Saturation field of competing exchange on a modulated body-centred cubic lattice, J = (1, 0.5, 0.4, −3)

Spins 1/2 sit on an infinite body-centred cubic lattice with a periodic pattern of couplings. Its 3D cell has four sites (A1, A2, B1, B2), and A2(−1,0,0) is A2 shifted by (−1,0,0) cells. Each cell's 16 bonds form four symmetry classes:
class 1, J₁ = 1: A1–A2, A1–A2(−1,0,0) (making chains)
class 2, J₂ = 0.5: A1–B1, A1–B1(−1,0,0), A1–B1(0,1,0), A1–B1(−1,1,0), A2–B2, A2–B2(1,0,0), A2–B2(0,1,0), A2–B2(1,1,0) (making sheets)
class 3, J₃ = 0.4: A1–B2(0,1,1), A1–B2(−1,1,1), A2–B1(0,0,−1), A2–B1(1,0,−1) (making chains)
class 4, J₄ = −3: B1–B2, B1–B2(1,0,0) (making chains)
H = Σ J Sᵢ·Sⱼ − h Σ Sᶻᵢ counts each bond once, with ħ = 1. Bound h*, the least h at which the fully polarized state is a ground state.

Bounds are rounded outwards (lower ones down, upper ones up). Gaps come from the printed bounds.

Let p₁, p₂, p₃, p₄ average the singlet projector Π = 1/4 − S·S by class, and n average ν = 1/2 − Sᶻ. A cell's energy exceeds the polarized state's by −2p₁ − 4p₂ − 1.6 p₃ + 6p₄ + 4hn. Since 0 ≤ Πᵢⱼ ≤ νᵢ + νⱼ, and the antiferromagnetic couplings sum to 4.8 at A1 and 2.8 at B1, h* ≤ 4.8.

Give a magnon, or one flipped spin, the amplitudes u = 6, −6, −1, 1 on A1, A2, B1, B2, changing sign with each step along the third axis. A bond's Π is then (Δu)²/2, and by class Σ(Δu)² is 2 × 12² = 288, 8 × 7² = 392, 4 × 7² = 196 and 2 × 2² = 8. So h* ≥ (288 + 0.5 × 392 + 0.4 × 196 − 3 × 8)/(2 × 74) = 673/185 > 3.637.

This optimized state lies below the polarized one for h under its entry, by interval arithmetic.
state | h* ≥
one magnon, with Bloch phases (0°, 0°, 129°) per cell | 3.644
A search for compact bound states of two, three or four magnons found none that beats one magnon.

Spread the coefficients of −2p₁ − 4p₂ − 1.6 p₃ + 6p₄ + 4hn over a cluster to make an operator W, perhaps with added terms whose weights cancel over equivalent places. If W ≥ 0, then summing its symmetry copies shows that no state lies below the polarized one, so h* ≤ h. Here is one of 12 clusters tried with tuned weights, the best trade-off of bound and simplicity in its size range:
I, a square with two of its 20 neighbours: A1, A2, B2, B1, A2(−1,0,1), A1(1,−1,−1)
The table has the best h at which a search by Newton's method certified each, to 0.001, with the number of free weights in brackets.
cluster | sites | equal weights | tuned weights | added pair terms | added three-site terms | gap relative to 3.644 | seconds
I | 6 | 6.187 | 3.645 (1) | none free | none free | 0.027% | 0.5

At h = 3.65, number the sites of I from 1 to 6 and share out these weights evenly:
Π, class 1, total −2: −2 over 1–2
Π, class 2, total −4: −4 over 1–4, 2–3
Π, class 3, total −1.6: −1.6 over 3–6, 4–5
Π, class 4, total 6: 6 over 3–4
ν, A sites, total 7.3: 6.31 over 1, 2; 0.99 over 5, 6
ν, B sites, total 7.3: 7.3 over 3, 4
With 1 to 6 flipped spins, W's lowest levels are 0.0019, 0.042, 0.17, 3.6, 8.3, 15. Interval Cholesky factorization proves W ≥ 0.0018 outside the polarized state, where it vanishes, so h* ≤ 3.65. The table's 3.645 comes from a separate certificate at that h, with the weights tuned to seven decimals.

The best upper bound is the table's entry for I with tuned weights, whose certificate isn't printed. So 3.644 ≤ h* ≤ 3.645. The two sides are only 0.001 apart.